The transverse-field Ising model on a closed ladder of 5 rungs with crossed diagonals, at Γ = 2

With Pauli matrices on 10 sites, H = C − Γ Σ Xᵢ and C = Σ J ZᵢZⱼ over 25 bonds:
J = 1 on the path 1–2–…–10, 1–5, 1–6, 1–7, 2–7, 2–8, 3–8, 3–9, 4–9, 4–10, 5–10, 6–10
J = −1 on 1–10, 2–6, 3–7, 4–8, 5–9
Bound the lowest energy E₀.

Bounds are rounded outwards (lower ones down, upper ones up), and the values g(b) are rounded down before they are summed. Errors come from the printed bounds.

C is least, −13, in 10 configurations, such as {2,4,6,8} down, which frustrates 1–5, 1–7, 2–8, 3–9, 5–10, 9–10. So −13 − 10×2 = −33 ≤ E₀ ≤ −20, the energy with every X = 1. Give each site half of its bonds' energy, of size at most ½Σ|J|. Xᵢ anticommutes with that, so E₀ ≥ −10×√(2² + 2.5²) ≥ −32.016. That ignores frustration. Sharing out only 0.5C, and bounding the rest by C's minimum, E₀ ≥ −0.5×13 − 10×√(2² + 1.25²) ≥ −30.085.

No off-diagonal element is positive, so E₀ ≥ min Hψ/ψ over configurations, for any ψ > 0 (Barta). Take ψ = r^(C/2) with r = 0.797. If flipping site i raises C by 2bᵢ, then Hψ/ψ = Σ g(bᵢ) with g(b) = −b/2 − 2×0.797ᵇ, which is at least −3.144 at b = 5, −2.513 at 3, −2.094 at 1, −2.01 at −1, −2.451 at −3, −3.72 at −5. The worst configuration at each value of C:
C | configurations | down spins of the worst | Hψ/ψ
−13 | 10 | {2,4,6,8} | 2g(5) + 4g(3) + 4g(1) ≥ −24.716
−11 | 20 | {1,2,4,6,8} | 2g(5) + 4g(3) + 2g(1) + 2g(−1) ≥ −24.548
−9 | 10 | {1,4,6,8} | 2g(5) + 2g(3) + 4g(1) + 2g(−1) ≥ −23.71
−7 | 60 | {2,4,6} | 2g(5) + g(3) + 5g(1) + g(−1) + g(−3) ≥ −23.732
−5 | 150 | {2,4,5,6} | g(5) + 3g(3) + 3g(1) + g(−1) + 2g(−3) ≥ −23.877
−3 | 120 | {2,5,6} | g(5) + 2g(3) + 3g(1) + 3g(−1) + g(−5) ≥ −24.202
−1 | 110 | {2,5,6,7} | g(5) + g(3) + 4g(1) + 2g(−1) + g(−3) + g(−5) ≥ −24.224
1 | 200 | {1,4,6} | 2g(3) + 3g(1) + 3g(−1) + g(−3) + g(−5) ≥ −23.509
3 | 150 | {4,6} | 2g(3) + 2g(1) + 4g(−1) + 2g(−5) ≥ −24.694
5 | 52 | {4,5,6} | g(3) + 3g(1) + 3g(−1) + g(−3) + 2g(−5) ≥ −24.716
7 | 70 | {5,6} | 4g(1) + 2g(−1) + 2g(−3) + 2g(−5) ≥ −24.738
9 | 60 | {1,2,5,6,7} | 2g(1) + 4g(−1) + 2g(−3) + 2g(−5) ≥ −24.57
11 | 10 | {1,5,6,7} | 6g(−1) + 2g(−3) + 2g(−5) ≥ −24.402
15 | 2 | {} | 10g(−3) ≥ −24.51
So Barta's bound is E₀ ≥ −24.738.

The eigenvector certifies −23.31521 ≤ E₀ ≤ −23.31520. It has mean X ≈ 0.82, and weight ≈ 0.17 on the 10 minima of C. Optimized Barta and Rayleigh bounds, with sizes counted after symmetry, and errors from that upper end relative to the 3.3152 that it gains below −20:
  log ψ ∝ C (1 parameter): −24.718 (42%) and −23.165 (4.5%)
  a weight per bond (4 parameters): −24.346 (31%) and −23.232 (2.5%)
  + ZᵢZⱼ at distance 2 (7 parameters): −23.582 (8.0%) and −23.3105 (0.14%)
  + any function of each bᵢ (10 parameters): −23.453 (4.2%) and −23.3130 (0.066%)
Minimizing ⟨H⟩ subject only to ⟨O†O⟩ ≥ 0 needs no enumeration. It gives −23.825 (15%; 22 moments) with O spanned by 1 and single Paulis, −23.825 (15%; 64 moments) with bond ZZ too and −23.331 (0.48%; 508 moments, 1 s) with all bond strings.

The two simple lower bounds at other fields, each retuned, with wC shared out among the sites and the rest bounded by C's minimum:
Γ | w | anticommutation ≥ | r | Barta ≥ | E₀ ≤
0.25 | 0.05 | −15.15 | 0.511 | −13.67 | −13.28
1 | 0.25 | −21.55 | 0.693 | −17.43 | −16.31
3 | 0.75 | −38.63 | 0.8528 | −33.39 | −32.14
10 | 1 | −103.08 | 0.9515 | −101.12 | −100.62